The mass polarization in the lowest ¹S° level of Fe²²⁺, from bounds on energies

Fe²²⁺ has four electrons around a clamped point nucleus of charge Z = 26. In the continuum, H = Σᵢ(pᵢ²/2 − 26/rᵢ) + Σᵢ<ⱼ 1/rᵢⱼ hartree. The sector ¹S° has spin 0, L = 0 and odd parity, with multiplets at E₁ ≤ E₂ ≤ …. Enclose the mean of A = Σᵢ<ⱼ pᵢ·pⱼ in the exact state at E₁.

Bounds, including those on the percentage change in the shift, are rounded outwards (lower ones down, upper ones up). Widths and that change come from the printed bounds.

Let E(s) be the lowest ¹S° level of H + sA. Using the exact state as a trial function for it gives E(s) ≤ E₁ + s⟨A⟩. So an upper bound on E₁ and a lower bound on E(s) confine ⟨A⟩, from below if s > 0 and from above if s < 0. With 320 Gaussians exp(−Σ aᵢⱼ rᵢ·rⱼ) times u·(v × w), with u, v and w linear in the rᵢ, projected on ¹S°, E₁ ≤ −520.86210. That state has ⟨A⟩ = 36.89, which isn't a bound. A separate calculation gives E₁ ≥ −520.866 and E₂ ≥ −507.218.

With T the kinetic energy, (Σpᵢ)² ≥ 0 gives A ≥ −T, and Σ(pᵢ − pⱼ)² ≥ 0 gives A ≤ 3T. The virial theorem has ⟨T⟩ = −E₁, so for free −520.866 ≤ ⟨A⟩ ≤ 1562.598.

Temple's inequality for H + sA needs a lower bound ρ on its second level. The kinetic energy T + sA is at least (1 − s)T for s > 0, and (1 − 3|s|)T for s < 0. By dilation, −507.218 divided by the same factor will do. It sinks to −520.86210 at s = 0.026 and s = −0.0087, which limits the steps. We reoptimize the Gaussians for each s, and use the form of the inequality that weights the residual by inverse kinetic energy, in ball arithmetic. The sixth column is the width of E(s)'s enclosure divided by the size of s.
s | ρ | E(s) ≤ | E(s) ≥ | ⟨A⟩ | width per step | seconds
−0.005 | −514.943 | −521.05450 | −521.06532 | ≤ 40.65 | 2.2 | 250
−0.002 | −510.280 | −520.93716 | −520.94333 | ≤ 40.62 | 3.1 | 240
−0.0005 | −507.980 | −520.88063 | −520.88572 | ≤ 47.3 | 10 | 240
0.0005 | −507.472 | −520.84374 | −520.84858 | ≥ 27.04 | 9.7 | 250
0.002 | −508.235 | −520.78958 | −520.79491 | ≥ 33.59 | 2.7 | 230
0.005 | −509.767 | −520.68553 | −520.69172 | ≥ 34.07 | 1.2 | 240

The best steps are 0.005 and −0.002, so 34.07 ≤ ⟨A⟩ ≤ 40.62, a width of 1.3% of the kinetic energy. At s = 0 the same inequality gives E₁ ≥ −520.86704, a width of only 0.0049. The upper bounds at s = 0 and ±0.005 bend as −320s², so a step costs about 320|s| + 0.0049/|s|. That is least at |s| = 0.0039, where the two sides add up to 5.0, against the actual 6.6.

To first order a nucleus of mass M shifts the level by ⟨(Σpᵢ)²⟩/2M = (−E₁ + ⟨A⟩)/M. With −520.866 ≤ E₁ ≤ −520.86210, the numerator lies in [554.9, 561.5]. In this level, 1s2p²3p at large Z, the momenta are proved to be parallel on average, which adds 6.5 to 7.8% to the shift that reduced masses alone would give.